Contact forces on a line: energy bounds for AAB, AAC and AABC with masses 3 : 2 : 3

Particles on a continuous line, at zero total momentum, have H = Σpᵢ²/2mᵢ − Σgᵢⱼ δ(xᵢ − xⱼ), with ħ = 1, masses m_A = 3, m_B = 2 and m_C = 3, and couplings g_AA = 1, g_AB = 3, g_AC = 2 and g_BC = 2. Like particles are bosons. Bound the bottom E of the spectrum of AAB, AAC and AABC, and test its stability.

Bounds given as decimals are rounded outwards (lower ones down, upper ones up), and decimal values of ε down. Percentages come from the printed numbers.

Pairs. If the kinetic energy is shared out as Σaᵢⱼpᵢⱼ², with pᵢⱼ conjugate to xᵢ − xⱼ, each attractive pair contributes at least −g²/4a. With μ the reduced mass, the naive a = 1/[2μ(N − 1)], for N particles, drops the pairs' overall motion, and Hall and Post's a = (mᵢ + mⱼ)/(2μΣm) does not. Their optimized version also mixes spectators' momenta into each pᵢⱼ (particles are numbered alphabetically). Percentages are gaps to the best upper bound, relative to its size.
For AAB, the attractive pairs AA and AB get a = (1/6, 5/24) and E ≥ −3/2 + 2 × (−54/5) = −231/10 (61%), or a = (1/4, 25/96) and E ≥ −1 + 2 × (−216/25) = −457/25 (27%). With p₁₂ = (p₁ − p₂)/2 and p₁₃ = (p₁ − p₃)/2 − (1/14)p₂, the shares can be a = (0.12000, 0.32666), rounded down, and E ≥ −15.86 (10%).
For AAC, the attractive pairs AA and AC get a = (1/6, 1/6) and E ≥ −3/2 + 2 × (−6) = −27/2 (57%), or a = (2/9, 2/9) and E ≥ −9/8 + 2 × (−9/2) = −81/8 (18%). With p₁₂ = (p₁ − p₂)/2 and p₁₃ = (p₁ − p₃)/2 − (1/9)p₂, the shares can be a = (0.1397, 0.2592), rounded down, and E ≥ −9.506 (11%).
For AABC, the attractive pairs AA, AB, AC and BC get a = (1/9, 5/36, 1/9, 5/36) and E ≥ −9/4 + 2 × (−81/5) + 2 × (−9) − 36/5 = −1197/20 (89%), or a = (2/11, 25/132, 2/11, 25/132) and E ≥ −11/8 + 2 × (−297/25) + 2 × (−11/2) − 132/25 ≥ −41.42 (31%). With p₁₂ = (p₁ − p₂)/2, p₁₃ = (p₁ − p₃)/2 − (1/30)p₂ + (1/30)p₄, p₁₄ = (p₁ − p₄)/2 − (1/30)p₂ + (1/30)p₃ and p₃₄ = (p₃ − p₄)/2, the shares can be a = (0.088435, 0.25709, 0.17338, 0.17176), rounded down, and E ≥ −37.69 (19%).

Orderings. Cut space into the orderings of the particles, and split each contact's g into shares y and y′ for the two orderings that meet there. In one ordering, give the particles numbers u that step up by y from left to right. Completing the squares |∂ᵢΨ + 2mᵢuᵢΨ|², with Σmu shifted to 0, absorbs those shares and leaves the energy ε = −2[Σmu² − (Σmu)²/Σm], so E ≥ min ε. One choice is y = g/2. Another is Barta's, 2mᵢuᵢ = −∂ᵢ ln ψ for ψ = exp(−Σκᵢⱼ|xᵢ − xⱼ|) with κ = μg, and then ε is ψ's local energy. Mirror images are counted together.
For AAB, κ = 3/2 (AA) and 18/5 (AB).
ordering | ε for y = g/2 | 2mu from ψ | its ε
AAB | −159/16 | −51/10, −21/10, 36/5 | −18.03
ABA | −27 | −51/10, 0, 51/10 | −8.67
Halving is limited by ABA, where u = (0, 3/2, 3) and E ≥ −2[63/2 − 12²/8] = −27 (88%). Barta's choice is limited by AAB, and gives E ≥ −18.03 (25%).
For AAC, κ = 3/2 (AA) and 3 (AC).
ordering | ε for y = g/2 | 2mu from ψ | its ε
AAC | −7 | −9/2, −3/2, 6 | −39/4
ACA | −12 | −9/2, 0, 9/2 | −27/4
Halving is limited by ACA, where u = (0, 1, 2) and E ≥ −2[15 − 9²/9] = −12 (40%). Barta's choice is limited by AAC, and gives E ≥ −39/4 (14%).
For AABC, κ = 3/2 (AA), 18/5 (AB), 3 (AC) and 12/5 (BC).
ordering | ε for y = g/2 | 2mu from ψ | its ε
AABC | −366/11 | −81/10, −51/10, 24/5, 42/5 | −32.79
AACB | −18 | −81/10, −51/10, 18/5, 48/5 | −40.47
ABAC | −597/11 | −81/10, −12/5, 21/10, 42/5 | −24.87
ABCA | −438/11 | −81/10, −12/5, 12/5, 81/10 | −24.27
ACAB | −357/11 | −81/10, −12/5, 9/10, 48/5 | −35.07
BAAC | −246/11 | −48/5, −9/10, 21/10, 42/5 | −35.67
Halving is limited by ABAC, where u = (0, 3/2, 3, 4) and E ≥ −2[159/2 − 24²/11] = −597/11 (71%). Barta's choice is limited by AACB, and gives E ≥ −40.47 (28%).

Best shares. Maximizing min ε, with y + y′ ≥ g at each contact, is a convex problem, whose solution is rounded here. The last column compares its multipliers with the orderings' probabilities in the best one-term trial state, each rounded so that they add up to 1. For AAB:
ordering | y | ε | probability
AAB | 0.5, 1.9 | −14.62 | 0.673 / 0.618
ABA | 1.1, 1.1 | −14.52 | 0.327 / 0.382
So E ≥ −14.62, and with six decimals in y, E ≥ −14.59 (1.5%, 0.05 s).
For AAC:
ordering | y | ε | probability
AAC | 0.5, 1.153 | −8.624 | 0.644 / 0.618
ACA | 0.847, 0.847 | −8.609 | 0.356 / 0.382
So E ≥ −8.624, and with six decimals in y, E ≥ −8.619 (0.40%, <0.01 s).
For AABC:
ordering | y | ε | probability
AABC | 0.5, 1.846, 0.455 | −31.86 | 0.154 / 0.152
AACB | 0.5, 1.29, 1.545 | −31.89 | 0.162 / 0.145
ABAC | 0.969, 1.154, 0.965 | −31.88 | 0.164 / 0.179
ABCA | 1.094, 1, 1.035 | −31.87 | 0.163 / 0.182
ACAB | 0.935, 0.71, 1.906 | −31.87 | 0.180 / 0.172
BAAC | 2.031, 0.5, 1.065 | −31.87 | 0.177 / 0.170
So E ≥ −31.89, and with six decimals in y, E ≥ −31.87 (0.54%, 0.03 s).

Upper bounds. The state exp(−Σ c × gap between neighbours) is continuous if each rate c depends only on the two groups that the gap separates, and an ordering then has weight Π1/c, as does its mirror image.
For AAB, ψ has c = 51/10 (A|AB) and 36/5 (B|AA), and the weighted mean of its unrounded ε gives E ≤ −14.15. Rates (5.5, 6.8) give −14.32, and a sum of six such terms gives −14.38 (0.2 s).
For AAC, ψ has c = 9/2 (A|AC) and 6 (C|AA), and the weighted mean of its ε gives E ≤ −171/20. Rates (4.7, 5.8) give −8.575, and a sum of six such terms gives −8.585 (0.2 s).
For AABC, ψ has c = 81/10 (A|ABC), 48/5 (B|AAC), 42/5 (C|AAB), 66/5 (AA|BC) and 21/2 (AB|AC), and the weighted mean of its unrounded ε gives E ≤ −31.45. Rates (8.5, 9, 8.6, 13, 11) give −31.63, and a sum of six such terms gives −31.70 (1.9 s).

Result. The same method bounds the fragments, whose energies are the break-up thresholds. For AAB, −14.59 ≤ E ≤ −14.38. The thresholds obey E(AB) ≥ −27/5 and E(AA) ≥ −3/4, so AAB is stable by at least 8.9. For AAC, −8.619 ≤ E ≤ −8.585. The thresholds obey E(AC) ≥ −3 and E(AA) ≥ −3/4, so AAC is stable by at least 5.5. For AABC, −31.87 ≤ E ≤ −31.70. The thresholds obey E(AAB) ≥ −14.59, E(ABC) ≥ −14.21, E(AAC) ≥ −8.62 and E(AC) + E(AB) ≥ −8.40, and the rest are no lower than the last, so AABC is stable by at least 17.